The order of the low levels of Be₂H⁷⁺ (isosceles triangle with apex angle 90°, R = 0.8 bohr)

Two electrons move in the continuum around fixed nuclei: Be(1) and Be(2) are each a distance R from H, at an angle of 90°, where R = 0.8. In atomic units Ĥ = h₁ + h₂ + 1/r₁₂, with h = −∇²/2 − 4/r_Be(1) − 1/r_H − 4/r_Be(2). Energies omit the nuclear repulsion, 2·4/0.8 + 16/1.1314 ≈ 24.142. The point group is C2v, with Be(1) at (0, 0.57, −0.06), H at (0, 0, 0.50) and Be(2) at (0, −0.57, −0.06). Levels are numbered 1¹A₁, 2¹A₁, … in each sector. How much of their order can be proved?

Bounds are rounded outwards (lower ones down, upper ones up). Gaps come from the printed numbers.

The states of h below −1.96 are counted by the eigenvalues above 1 of its Birman–Schwinger kernel. Expanding that in 1950 Sturmians, with a bound on the rest, shows that eigenvalue number 30 is at most 0.98, so there are only 29: 12×a₁ + 7×b₂ + 7×b₁ + 3×a₂. Gaussian orbitals |i⟩ approximate those, and 3×a₁ + 2×b₂ + a₂ + b₁ more allow for correlation. Bounds on their residuals prove h ≥ Σ eᵢ|i⟩⟨i| − 1.96(1 − P), where P projects on all 36. These are the main ones used below, with their radius about the centre of charge, their mean inverse distance from each kind of centre (which shows where they sit) and their e:

orbital | √⟨r²⟩ | ⟨1/r_Be(1)⟩ | ⟨1/r_H⟩ | e
1a₁ | 0.635 | 2.36 | 1.42 | −13.455
1b₂ | 0.702 | 2.60 | 1.23 | −12.217
2a₁ | 0.885 | 1.25 | 2.01 | −7.033
1b₁ | 0.978 | 1.12 | 1.10 | −6.416
3a₁ | 0.96 | 1.40 | 1.04 | −5.882
4a₁ | 1.4 | 0.94 | 0.83 | −5.224
2b₂ | 1.3 | 0.98 | 0.98 | −4.674
1a₂ | 1.3 | 0.98 | 0.84 | −4.509
3b₂ | 1.5 | 0.93 | 0.71 | −4.485

Without repulsion a configuration has its bare energy, the sum of its e. A state with an electron outside P is only known to lie above −13.455 − 1.96 = −15.415, a ceiling on every bound from these orbitals. Bazley's projection restores part of the repulsion: by Cauchy–Schwarz, 1/r₁₂ is at least the operator that is (Q r₁₂ Q)⁻¹ on a set Q of configurations and 0 elsewhere, so that replacement lowers every level. Here Q holds all 1296 products, and the true Ĥ in the same space gives upper bounds (18 s). Each gap is relative to the level's distance below the one-electron ion at −13.449.

level | leading configuration (uncertified) | its bare energy | lower | upper | gap
1¹A₁ | (1a₁)² 92% | −13.455 − 13.455 = −26.910 | −25.480 | −25.408 | 0.60%
1³B₂ | 1a₁ 1b₂ over 99% | −13.455 − 12.217 = −25.672 | −24.738 | −24.714 | 0.21%
1¹B₂ | 1a₁ 1b₂ 98% | −13.455 − 12.217 = −25.672 | −23.538 | −23.269 | 2.7%
2¹A₁ | (1b₂)² 91% | −12.217 − 12.217 = −24.434 | −22.749 | −22.534 | 2.4%
1³A₁ | 1a₁ 2a₁ 99% | −13.455 − 7.033 = −20.488 | −19.466 | −19.430 | 0.60%
3¹A₁ | 1a₁ 2a₁ 96% | −13.455 − 7.033 = −20.488 | −19.287 | −19.190 | 1.7%
1³B₁ | 1a₁ 1b₁ 99% | −13.455 − 6.416 = −19.871 | −18.901 | −18.870 | 0.57%
1¹B₁ | 1a₁ 1b₁ 98% | −13.455 − 6.416 = −19.871 | −18.774 | −18.708 | 1.3%
2³A₁ | 1a₁ 3a₁ 98% | −13.455 − 5.882 = −19.337 | −18.319 | −18.249 | 1.5%
2³B₂ | 1b₂ 2a₁ 97% | −12.217 − 7.033 = −19.250 | −18.245 | −18.208 | 0.78%
2¹B₂ | 1b₂ 2a₁ 90% | −12.217 − 7.033 = −19.250 | −18.180 | −18.115 | 1.4%
4¹A₁ | 1a₁ 3a₁ 93% | −13.455 − 5.882 = −19.337 | −18.162 | −17.965 | 4.4%
3³A₁ | 1a₁ 4a₁ 98% | −13.455 − 5.224 = −18.679 | −17.912 | −17.892 | 0.45%
5¹A₁ | 1a₁ 4a₁ 95% | −13.455 − 5.224 = −18.679 | −17.833 | −17.788 | 1.0%
1¹A₂ | 1b₂ 1b₁ 84% | −12.217 − 6.416 = −18.633 | −17.685 | −17.652 | 0.79%
1³A₂ | 1b₂ 1b₁ 93% | −12.217 − 6.416 = −18.633 | −17.683 | −17.653 | 0.71%
3³B₂ | 1a₁ 2b₂ 71% | −13.455 − 4.674 = −18.129 | −17.364 | −17.333 | 0.80%
3¹B₂ | 1a₁ 2b₂ 47% | −13.455 − 4.674 = −18.129 | −17.320 | −17.268 | 1.4%
4³B₂ | 1a₁ 3b₂ 70% | −13.455 − 4.485 = −17.940 | −17.186 | −17.144 | 1.1%
4¹B₂ | 1a₁ 3b₂ 47% | −13.455 − 4.485 = −17.940 | −17.132 | −17.044 | 2.4%
2³A₂ | 1a₁ 1a₂ 92% | −13.455 − 4.509 = −17.964 | −17.101 | −17.051 | 1.4%
5³B₂ | 1b₂ 3a₁ 84% | −12.217 − 5.882 = −18.099 | −17.093 | −17.015 | 2.2%

The same calculation puts every other level at −17.013 or above, so exactly 11·1 + 11·3 = 44 states lie lower, counting each level's spin and spatial degeneracy. The proved order is 1¹A₁ < 1³B₂ < 1¹B₂ < 2¹A₁ < 1³A₁ < 3¹A₁ < 1³B₁ < 1¹B₁ < 2³A₁ < 2³B₂ < {2¹B₂, 4¹A₁} < 3³A₁ < 5¹A₁ < {1¹A₂, 1³A₂} < 3³B₂ < 3¹B₂ < 4³B₂ < {4¹B₂, 2³A₂, 5³B₂}, with overlapping enclosures in braces. Repulsion puts 4³B₂ below 5³B₂, although 1a₁ 3b₂ starts 0.159 above 1b₂ 3a₁.

Separate Temple–Lehmann bounds with correlated Gaussians narrow 1¹A₁ to [−25.4127970, −25.4127626], 1³B₂ to [−24.7157239, −24.7156788] and 1¹B₂ to [−23.2889841, −23.2889587].

Where one configuration makes up at least half of both a triplet and a singlet of the same symmetry, the best of these enclosures test Hund's rule. The means are those of the pure configuration in each spin:

configuration | levels | ⟨r₁₂⟩ | ⟨1/r₁₂⟩ | singlet − triplet | lower level
1a₁ 1b₂ | 1³B₂, 1¹B₂ | 1.15, 0.541 | 0.952, 2.52 | [1.4266947, 1.4267652] | triplet
1a₁ 2a₁ | 1³A₁, 3¹A₁ | 1.07, 0.965 | 1.08, 1.36 | [0.143, 0.276] | triplet
1a₁ 1b₁ | 1³B₁, 1¹B₁ | 1.14, 1.03 | 1.02, 1.23 | [0.096, 0.193] | triplet
1a₁ 3a₁ | 2³A₁, 4¹A₁ | 1.07, 1.01 | 1.11, 1.41 | [0.087, 0.354] | triplet
1b₂ 2a₁ | 2³B₂, 2¹B₂ | 1.09, 1.04 | 1.07, 1.26 | [0.028, 0.130] | triplet
1a₁ 4a₁ | 3³A₁, 5¹A₁ | 1.44, 1.41 | 0.812, 0.947 | [0.059, 0.124] | triplet
1b₂ 1b₁ | 1³A₂, 1¹A₂ | 1.13, 1.11 | 1.03, 1.13 | [−0.032, 0.031] | undecided